The 3dπ level of He⁺ beside an antiproton at R = 12 bohr

An electron in ℝ³ has H = −½Δ − 2/r_A + 1/r_B in atomic units, with A and B fixed 12 apart. In ξ = (r_A+r_B)/12 and η = (r_B−r_A)/12, 3dπ has axial angular momentum m = 1, no node in ξ and one node in η. We enclose the 3dπ eigenvalue E.

Bounds are rounded outwards (lower ones down, upper ones up). Gaps and percentages come from the printed numbers, unless stated otherwise.

At R = 0 the level is the 3d state of charge 1, at −1/18. At large R, 3dπ becomes A's n = 3 parabolic state with n₁ = 0, n₂ = 1, at −2/9. The multipole series −2/9 + 1/R + 9/(4R²) − 9/(4R³) estimates −0.1246, without proof.

With E = −(1/72)p², 2r_Ar_B(H−E) splits into
X = −∂(ξ²−1)∂ + 1/(ξ²−1) + p²(ξ²−1) − 12ξ on ξ > 1 and Y = −∂(1−η²)∂ + 1/(1−η²) + p²(1−η²) − 36η on |η| < 1.
Let α be X's lowest eigenvalue, and β Y's second. Both grow with p, and they cancel at the p of 3dπ. So any p and λ with α ≥ λ ≥ −β prove E ≥ −(1/72)p², and the reverse inequalities prove the reverse.

For a lower bound take p = 3.08 and λ = −1.6, and put ν = 12/2p = 150/77 and x = 6.16(ξ−1). Expand in Laguerre functions, f = √x e^(−x/2) Σ cₖLₖ⁽¹⁾(x), whose squared norms go as the binomials C(k+1,1). X is the diagonal 12.32(k+1) − ν(ν−1) − 12, plus D†D with D = x d/dx + x/2 − 73/77, minus 3.08/(x+12.32). D†D is a sum of squares that link neighbouring k. The last term is −1/4 plus more squares, since f²x/(x+12.32) is the minimum of (f−d)² + xd²/12.32 over a second series d with coefficients dₖ. Dropping the squares that reach k ≥ 2 can only lower X + 1.6. It leaves a diagonal tail ≥ 24.4 and this form, exact in the proof and rounded here:
−0.1769c₀² + 24.29c₁² + (0.4481c₀ + 2c₁)² + 0.25(c₀ − d₀)² + 0.5(c₁ − d₁)² + 0.04058(d₀ − d₁)².
Gaussian elimination, here and below on the exact form, gives the pivots 0.291 (d₀), 0.0588 (c₀), 0.514 (d₁), 15.1 (c₁). Each negative one counts an eigenvalue under λ, and with no negative pivot, α ≥ −1.6.

On series Σ (2l+1)uₗPₗ⁽¹⁾(η) of associated Legendre functions, Y − 1.6 has the form Σ C(l+1,2)[(2l+1)(l²+l−37.6)uₗ² + 36(l+2)(uₗ−uₗ₊₁)² + 9.4864(l+2)(l+3)(uₗ−uₗ₊₂)²/(2l+3)]. Dropping the squares that reach l ≥ 10 leaves a tail ≥ 72.4 and this symmetric 9×9 band matrix:
l | diagonal | to l+1 | to l+2 | pivot
1 | 23.97 | −108 | −22.77 | 24.0
2 | 147.3 | −432 | −81.31 | −339
3 | 649.3 | −1080 | −189.7 | 1470
4 | 2100 | −2160 | −362.2 | 1503
5 | 5489 | −3780 | −613.0 | 1996
6 | 12348 | −6048 | −956.2 | 2864
7 | 24867 | −9072 | −1406 | 5674
8 | 44041 | −12960 | – | 20271
9 | 59168 | – | – | 46475
With one negative pivot, β ≥ 1.6 and E ≥ −(1/72)(3.08)² ≥ −0.1318.

For an upper bound keep every square, but set the coefficients with k ≥ 2 or l ≥ 10 to zero, which can only raise α and β. At p = 3.06, λ = −1.65 and ν = 100/51, X + 1.65 gives
−0.2439c₀² + 23.99c₁² + (0.4608c₀ + 2c₁)² + 2(−0.5392c₁)² + 0.25(c₀ − d₀)² + 0.5(c₁ − d₁)² + 0.04085(d₀ − d₁)² + 0.1225d₁²,
which is about −1.1 at (d₀, c₀, d₁, c₁) = (14, 17, 0, −1), so α < −1.65. Y − 1.65 gives Σ C(l+1,2)[(2l+1)(l²+l−37.65)uₗ² + 36(l+2)(uₗ−uₗ₊₁)² + 9.3636(l+2)(l+3)(uₗ−uₗ₊₂)²/(2l+3)]:
l | diagonal | to l+1 | to l+2 | pivot
1 | 23.52 | −108 | −22.47 | 23.5
2 | 145.5 | −432 | −80.26 | −350
3 | 644.4 | −1080 | −187.3 | 1440
4 | 2089 | −2160 | −357.5 | 1471
5 | 5470 | −3780 | −605.0 | 1899
6 | 12317 | −6048 | −943.9 | 2332
7 | 24820 | −9072 | −1388 | 962
8 | 45950 | −12960 | – | −106036
9 | 79576 | – | – | 86279
With 2 negative pivots, β < 1.65 and E < −0.1300.

Keeping N Laguerre and L Legendre terms, and tuning p, gives these bounds on E. The spreads are the distances between the two bounds on α, and on β, at the true p.
N | L | α spread | β spread | lower | upper | gap/(−E) | time
0 | 0 | – | – | −1.54 | none | – | 7 ms
2 | 3 | 0.0007 | 31 | −0.669 | −0.048 | 475% | 10 ms
2 | 5 | 0.0007 | 8 | −0.197 | −0.114 | 63% | 9 ms
2 | 7 | 0.0007 | 0.6 | −0.1367 | −0.1301 | 5.0% | 9 ms
2 | 9 | 0.0007 | 0.007 | −0.130880 | −0.130809 | 0.054% | 7 ms
2 | 11 | 0.0007 | 2×10⁻⁵ | −0.1308218 | −0.1308149 | 0.0053% | 9 ms
3 | 11 | 1×10⁻⁵ | 2×10⁻⁵ | −0.13081626 | −0.13081594 | 0.00024% | 8 ms
4 | 13 | 3×10⁻⁷ | 3×10⁻⁸ | −0.1308159801 | −0.1308159772 | 2.2×10⁻⁶% | 9 ms
The first row, with no squares, solves 4p + 6/p − 36/p² = 42.25. With long cuts but one whole group of squares omitted, the bound is −0.545 without 36(1−η) (317% too low), −0.250 without p²(1−η²) (91% too low), −0.1325 without D†D (1.3% too low) and −0.13115 without the differences of the dₖ (0.26% too low). The estimate −0.1246 was 4.8% too high.

Uncertified, the eigenfunctions of X and Y for 3dπ have ⟨ξ⟩ = 1.346, ⟨ξ²⟩ = 1.872, ⟨η⟩ = 0.571 and ⟨η²⟩ = 0.405. So ⟨1/r_A⟩ = (1/6)(1.346 + 0.571)/(1.872 − 0.405) = 0.218, ⟨1/r_B⟩ = (1/6)(1.346 − 0.571)/(1.872 − 0.405) = 0.0880. Their unrounded values give ⟨−½Δ⟩ = 0.217 and, by the virial theorem, dE/dR = −0.0072.

Going through the united atom's n = 3 shell, cuts that reach a gap of 0.01% before rounding give:
level | ξ, η nodes | p | N | L | E
3sσ | 2, 0 | 3.4 | 6 | 9 | [−0.16267, −0.16265]
3pσ | 1, 1 | 3.2 | 3 | 11 | [−0.14548, −0.14546]
3pπ | 1, 0 | 3.3 | 4 | 9 | [−0.15535, −0.15532]
3dσ | 0, 2 | 2.8 | 2 | 12 | [−0.10564, −0.10563]
3dπ | 0, 1 | 3.1 | 2 | 10 | [−0.13083, −0.13081]
3dδ | 0, 0 | 3.2 | 3 | 9 | [−0.14523, −0.14522]
This proves 3sσ < 3pπ < 3pσ < 3dδ < 3dπ < 3dσ.